One qubit and two modes with transverse and quadrature coupling

With Pauli matrices X, Y, Z and untruncated oscillators a and b, in units of a's quantum,
H = 0.25Z + a†a + 0.5b†b + 0.6X(a + a†) + [iYb† + h.c.].
Bound the ground energy E from below, by sums of squares and by constraints on the ground state's moments.

Bounds are rounded outwards (lower ones down, upper ones up). Gaps and percentages come from the printed numbers, unless stated otherwise.

H is real and commutes with Z(−1)^(a†a + b†b). A Ritz state with up to 20 quanta gives E ≤ −2.05270, which is S ≈ 1.80 below the uncoupled level at −0.250. Dropping the squares A†A with A = 0.6X + a and 0.5A†A with A = 2iY + b leaves −2.36 + 0.25Z, so E ≥ −2.6100, a gap of 0.31 S.

Any other squares A†A may be dropped too, if what remains acts on the qubit alone. Letting A combine a, a†, b, b† and qubit operators of the same symmetry gives −2.3682, closing 43% of that gap. Further terms in A, the best pair first:
Zb and Zb†: −2.0823, 95% closed (in their place, the pair with Za would reach about −2.1161).
Za and Za†: −2.0772, 96% closed.

Pruned and rounded, such a certificate is H = R + Σ Qᵢⱼvᵢ†vⱼ, with Q positive semidefinite and given by its lower triangle:
v = (X, iY, a, a†, b, b†, Zb, Zb†),
Q = [2.027; −0.131, 0.01; 0.347, −0.017, 0.965; 0.253, −0.017, 0, 0.035; 0.028, −0.003, −0.004, 0.004, 0.009; 0.027, −0.003, −0.004, 0.004, 0.007, 0.008; 0.927, −0.06, 0.004, 0.123, 0.006, 0.007, 0.459; −0.073, 0.005, −0.123, −0.004, −0.007, −0.006, −0.007, 0.024].
Expanding reproduces H's terms with oscillators, for example:
Xa: 0.347 + 0.253 = 0.6
iYb: −0.927 − 0.073 + 0.003 − 0.003 = −1
a†a: 0.965 + 0.035 = 1
b†b: 0.009 + 0.008 + 0.459 + 0.024 = 0.5
iYa: 0.017 − 0.017 = 0
Xb: 0.028 + 0.027 − 0.06 + 0.005 = 0
ab: −0.004 + 0.004 = 0
b†a: −0.004 + 0.004 = 0
b²: 0.007 − 0.007 = 0
Zab: −0.123 + 0.123 = 0
What remains is R = −2.104, so E ≥ −2.104. This short version closes 91% of the first gap.

Allowing every A that is linear in the oscillators is the same as minimizing ⟨H⟩ over moments of degree 2 with all ⟨A†A⟩ ≥ 0, and gives −2.0772. An eigenstate also has ⟨[H, O]⟩ = 0, which that optimum violates. Of the most violated cases, these four gain most, with shares from unrounded bounds:
[H, iYb] = 1 + 0.5Xb − 0.5iYb − 1.2(Zab + Za†b) has the mean −0.13. Imposed alone, it closes 52% of what is left.
[H, Xb] = Z − 0.5Xb + 0.5iYb − 2(Zb² − Zb†b) has the mean −0.12. Imposed alone, it closes under 1% of what is left.
[H, Xa] = −0.6 − Xa + 0.5iYa − 2(Zab − Zb†a) has the mean 0.0099. Imposed alone, it closes under 1% of what is left.
[H, iYa] = −0.6Z + 0.5Xa − iYa − 1.2(Za² + Za†a) has the mean −0.0013. Imposed alone, it closes under 1% of what is left.
A ground state has ⟨O†[H, O]⟩ ≥ 0 as well, since O cannot lower its energy. The cases that limit the fourth moments are
O = a²: ⟨1.2Xa†²a + 2a†²a²⟩ ≤ 0.
O = ab: ⟨iYa†b†a + 0.6Xa†b†b + 1.5a†b†ab⟩ ≤ 0.
O = b²: ⟨2iYb†²b + b†²b²⟩ ≤ 0.

In the table O runs over the products whose commutator fits the degree, and ⟨Oᵢ†[H, Oⱼ]⟩ is a positive matrix.
constraints | moments | lower bound | gap/S | time
degree 2: squares | 17 | −2.0772 | 0.014 | 10 ms
and [H, O] | 17 | −2.0570 | 0.0024 | 20 ms
and O†[H, O] | 17 | −2.0570 | 0.0024 | 30 ms
degree 4: squares alone | 75 | −2.0772 | 0.014 | 60 ms
and O†[H, O] for O = a², ab, b² | 75 | −2.0558 | 0.0017 | 30 ms
and [H, O] | 75 | −2.05351 | 4.5e-4 | 40 ms
and O†[H, O] | 75 | −2.05283 | 7.2e-5 | 70 ms
Squares of degree 4 alone gain nothing, as their quartic terms cannot cancel. The solver's residuals are bounded with the ground state's ‖aᵏψ‖ ≤ 0.6ᵏ and ‖bᵏψ‖ ≤ 2ᵏ, which follow from taking those powers for O. Maximizing ⟨H⟩ under the last row's constraints gives E ≤ −2.05210 with no trial state.

With ⟨H⟩ held below the Ritz bound, the sixth row encloses these moments of the equal mixture of ground states:
moment | first row's optimum (uncertified) | proved
⟨Z⟩ | −0.121 | [−0.076, −0.065]
⟨Xa⟩ | −0.095 | [−0.080, −0.076]
⟨iYb⟩ | 1.928 | [1.93, 1.95]
⟨a²⟩ | 0.057 | [0.046, 0.048]
⟨a†a⟩ | 0.019 | [0.007, 0.010]
⟨b†b⟩ | 3.810 | [3.82, 3.90]